A correlation in the Ising ferromagnet in a field on the diamond lattice

The infinite diamond lattice has sites A and B in each cell (x,y,z). The bonds are A–B, A–B(−1,0,0), A–B(0,−1,0), A–B(0,0,−1) and their translates, where a bare letter means cell 0. Each site has a spin + or −, and δᵢⱼ is 1 for equal spins and 0 otherwise, while uᵢ is 1 for + and 0 for −. The Boltzmann weight has a factor (5/3)^δᵢⱼ for each bond and (4/3)^uᵢ for each site. Up to a shift of the energy's zero, that is H = −ΣJσᵢσⱼ − hΣσᵢ with βJ = 0.255 and βh = 0.144. Bound ⟨δᵢⱼ⟩ on sites A and B(0,−1,0), averaged over the lattice's symmetries, in any periodic Gibbs state.

Bounds are rounded outwards (lower ones down, upper ones up), and the gaps between them come from the printed numbers.

Averaging over lattice symmetries keeps a state Gibbs. In a Gibbs state any finite set of free sites has Boltzmann probabilities given its boundary (the Dobrushin–Lanford–Ruelle equations), but the boundary's distribution is unknown. So any quantity's average lies between its least and greatest conditional mean, and terms that average to zero by symmetry may be added to it first. The tables give these conditional means, with one boundary state for each distinct row of means, and in each ⟨X⟩ is the wanted average.

Let site 0 = A be free, with the boundary 1 = B, 2 = B(−1,0,0), 3 = B(0,−1,0), 4 = B(0,0,−1). Take X = (δ₀₁ + δ₀₂ + δ₀₃ + δ₀₄)/4, Y = u₀ and V = (u₁ + u₂ + u₃ + u₄)/4. By symmetry ⟨Y⟩ = ⟨V⟩.
boundary | odds +:− | X | Y | V | X + (18/7)(Y − V) | X + (1/4)(Y − V)
++++ | 2500:243 | 0.9114 | 0.9114 | 1 | 0.6836 | 0.889
+++− | 100:27 | 327/508 | 100/127 | 3/4 | 0.740 | 0.653
++−− | 4:3 | 1/2 | 4/7 | 1/2 | 0.684 | 0.518
+−−− | 12:25 | 87/148 | 12/37 | 1/4 | 0.779 | 0.606
−−−− | 108:625 | 625/733 | 108/733 | 0 | 1.232 | 652/733
X + (18/7)(Y − V) is least at ++++, so ⟨X⟩ ≥ 0.6836. X + (1/4)(Y − V) is greatest at −−−−, so ⟨X⟩ ≤ 652/733.

Let sites 0 = B(−1,0,0) and 1 = A be free, with the boundary 2 = A(−1,0,0), 3 = A(−1,1,0), 4 = A(−1,0,1), 5 = B, 6 = B(0,−1,0), 7 = B(0,0,−1). Take X = δ₀₁, Y = (δ₀₂ + δ₀₃ + δ₀₄ + δ₁₅ + δ₁₆ + δ₁₇)/6, V = (u₀ + u₁)/2 and W = (u₂ + u₃ + u₄ + u₅ + u₆ + u₇)/6. By symmetry ⟨X⟩ = ⟨Y⟩ and ⟨V⟩ = ⟨W⟩.
boundary | odds ++:+−:−+:−− | X | Y | V | W | X − (13/17)(X − Y) + (20/11)(V − W) | X + (7/12)(X − Y) + (3/10)(V − W)
++++++ | 250000:24300:24300:6561 | 0.84074 | 0.89887 | 0.89887 | 1 | 0.7013 | 0.7765
+++++− | 10000:2700:972:729 | 0.7450 | 0.7346 | 0.8219 | 5/6 | 0.716 | 0.748
++++−− | 10000:7500:972:2025 | 0.5867 | 0.6710 | 0.6945 | 2/3 | 0.702 | 0.546
+++−−− | 30000:62500:2916:16875 | 0.4174 | 0.7653 | 0.5584 | 1/2 | 0.790 | 0.232
++−++− | 400:108:108:81 | 481/697 | 0.576 | 508/697 | 2/3 | 0.716 | 0.775
++−+−− | 400:300:108:225 | 0.6050 | 0.5310 | 0.5847 | 1/2 | 0.702 | 0.674
++−−−− | 1200:2500:324:1875 | 0.5213 | 0.6420 | 0.4428 | 1/3 | 0.813 | 0.484
+−−+−− | 16:12:12:25 | 41/65 | 34/65 | 28/65 | 1/3 | 0.726 | 0.723
+−−−−− | 144:300:108:625 | 0.653 | 0.663 | 0.296 | 1/6 | 0.896 | 0.686
−−−−−− | 1296:2700:2700:15625 | 0.758 | 0.821 | 0.179 | 0 | 1.132 | 0.775
X − (13/17)(X − Y) + (20/11)(V − W) is least at ++++++, so ⟨X⟩ ≥ 0.7013. X + (7/12)(X − Y) + (3/10)(V − W) is greatest at ++++++, so ⟨X⟩ ≤ 0.7765.

Using every such identity gives a linear program for the boundary states' probabilities. Each row below adds one set of free sites, which replaces any that it contains. Gaps are relative to |⟨δᵢⱼ⟩ − 1/2|, the distance from random states, which is 0.218 at the last row's midpoint.
region added | unknowns | ⟨δᵢⱼ⟩ ≥ | ⟨δᵢⱼ⟩ ≤ | gap | time
each single site | 5 | 0.683 | 0.890 | 95% | 0.01 s
B(−1,0,0), A | 13 | 0.708 | 0.769 | 28% | 0.01 s
B(0,−1,0), A(1,−1,0), A | 84 | 0.711 | 0.739 | 13% | 0.05 s
B(0,0,−1), A(1,0,−1), A(0,1,−1), A | 208 | 0.712 | 0.739 | 12% | 0.2 s
B(0,0,−1), A(1,0,−1), B(0,−1,0), A(1,−1,0), A | 1,296 | 0.7129 | 0.7229 | 4.6% | 12 s
B(1,−1,−1), B(0,0,−1), A(1,0,−1), B(0,−1,0), A(1,−1,0), A | 638 | 0.7129 | 0.7228 | 4.5% | 3 s

In row 4, the range is [0.562, 0.820] from one region and its own symmetries alone, [0.703, 0.768] with identities between single sites and [0.712, 0.739] with those between pairs. With the weight (5/3)^(δᵢⱼ) changed to w^(δᵢⱼ), row 4 gives [0.562, 0.568] at w = 6/5, [0.596, 0.611] at w = 4/3, [0.712, 0.946] at w = 5/2 and [0.676, 0.994] at w = 4.